Certified correlations of the spin-(1, ½) Heisenberg comb on a J₁–J₂ backbone

Each cell n ∈ ℤ has spins aₙ and bₙ of lengths 1 and ½ (ħ = 1), and

H = Σₙ [aₙ·aₙ₊₁ + 0.5 aₙ·bₙ + 1.5 aₙ·aₙ₊₂].

Bound the mean of O = aₙ·aₙ₊₁, averaged over n, in every ground state, and then other correlations.

Bounds, including those on probabilities, are rounded outwards (lower ones down, upper ones up). Widths and probabilities come from the printed bounds.

The spectrum of O runs from −2 to 1. A matrix-product state of bond dimension χ = 48 has energy at most U = −2.3511 per cell. A ground state of H is a trial state for H + tΣₙO, so if that operator's energy is at least L(t), then t⟨O⟩ ≥ L(t) − U.

For t = 2, that operator is the sum of the translates of

K = 1.65 a₁·a₂ + 1.35 a₂·a₃ + 0.25 a₁·b₁ + 0.25 a₂·b₂ + 1.5 a₁·a₃.

The lowest sectors of K begin at −4.5663 for total spin 0, −4.539 for 1 and −3.396 for 2. So ⟨O⟩ ≥ (−4.567 + 2.3511)/2 ≥ −1.108.

For t = −2, take

K = −0.55 a₁·a₂ − 0.45 a₂·a₃ + 0.5 a₁·b₁ + 1.5 a₁·a₃.

The cluster also holds b₂, which this operator leaves free but the sectors count. The lowest sectors of K begin at −3.105 for total spin 0, −3.116 for 1 and −3.116 for 2. So ⟨O⟩ ≤ (−3.116 + 2.3511)/(−2) ≤ 0.383.

Averaged over translations, any state's density matrix on the consecutive sites b₁, a₂, b₂, a₃, b₃, a₄, b₄, a₅, b₅ (written b₁…b₅) has equal marginals on its first and last seven spins. Minimizing the energy over all such matrices, at round values of t picked with hindsight from the optimization below, gives:

t | L(t) | ⟨O⟩
−10 | −7.821 | ≤ 0.547
−5 | −3.424 | ≤ 0.215
−2 | −3.060 | ≤ 0.355
1 | −3.081 | ≥ −0.730
2 | −3.648 | ≥ −0.649
5 | −7.539 | ≥ −1.038

With t optimized for each side, and shown rounded, the interval closes as follows. Each row rests on separate certificates, which are not printed. Widths are fractions of the operator's spectral range.

best cluster tried of each length, by L(0) | L(0) | best t (lower, upper) | ⟨O⟩ | width | time
a₁…a₃ | −3.119 | 4.8, −4.08 | −1.039 to 0.253 | 43% | 0.1 s
a₁…b₃ | −3.104 | 4.779, −3.94 | −1.037 to 0.232 | 42% | 0.1 s
a₁…a₄ | −3.094 | 1.558, −4.07 | −0.628 to 0.194 | 27% | 0.3 s
a₁…b₄ | −3.094 | 1.532, −4.09 | −0.619 to 0.191 | 27% | 0.6 s
b₁…b₅ | −3.061 | 1.555, −4.07 | −0.601 to 0.185 | 26% | 2 s

Without any U, b₁…b₅ allows −1.501 to 1; with U = −1.74999 (χ = 1), −0.947 to 0.327; with U = −2.041 (χ = 2), −0.788 to 0.260.

The same method bounds other means. The last two columns, from the density matrix that gives L(0) and from the trial state, are uncertified.

operator | spectral range | proved on b₁…b₅ | width | at L(0) | trial state
aₙ·aₙ₊₁ | 3 | −0.601 to 0.185 | 26% | −0.003 | −0.127
aₙ·bₙ | 1.5 | −0.988 to 0.465 | 97% | −0.249 | −0.577
aₙ·aₙ₊₂ | 3 | −2 to −0.958 | 35% | −1.955 | −1.291
bₙ·aₙ₊₁ | 1.5 | −0.801 to 0.5 | 87% | 0.004 | 0.030
bₙ·bₙ₊₁ | 1 | −0.468 to 0.25 | 72% | 0.002 | −0.020
bₙ·aₙ₊₂ | 1.5 | −0.668 to 0.5 | 78% | 0.221 | 0.420
bₙ·bₙ₊₂ | 1 | −0.501 to 0.25 | 75% | −0.450 | −0.295
aₙ·bₙ₊₂ | 1.5 | −0.681 to 0.5 | 79% | 0.226 | 0.419
bₙ·aₙ₊₃ | 1.5 | −0.864 to 0.499 | 91% | −0.008 | −0.061

These averages over n have consequences. The spins aₙ and bₙ add up to ½ with mean probability 2.3 to 99.2%. The signs of ⟨aₙ·aₙ₊₁⟩, ⟨aₙ·bₙ⟩, ⟨bₙ·aₙ₊₁⟩, ⟨bₙ·bₙ₊₁⟩, ⟨bₙ·aₙ₊₂⟩, ⟨bₙ·bₙ₊₂⟩, ⟨aₙ·bₙ₊₂⟩ and ⟨bₙ·aₙ₊₃⟩ stay open.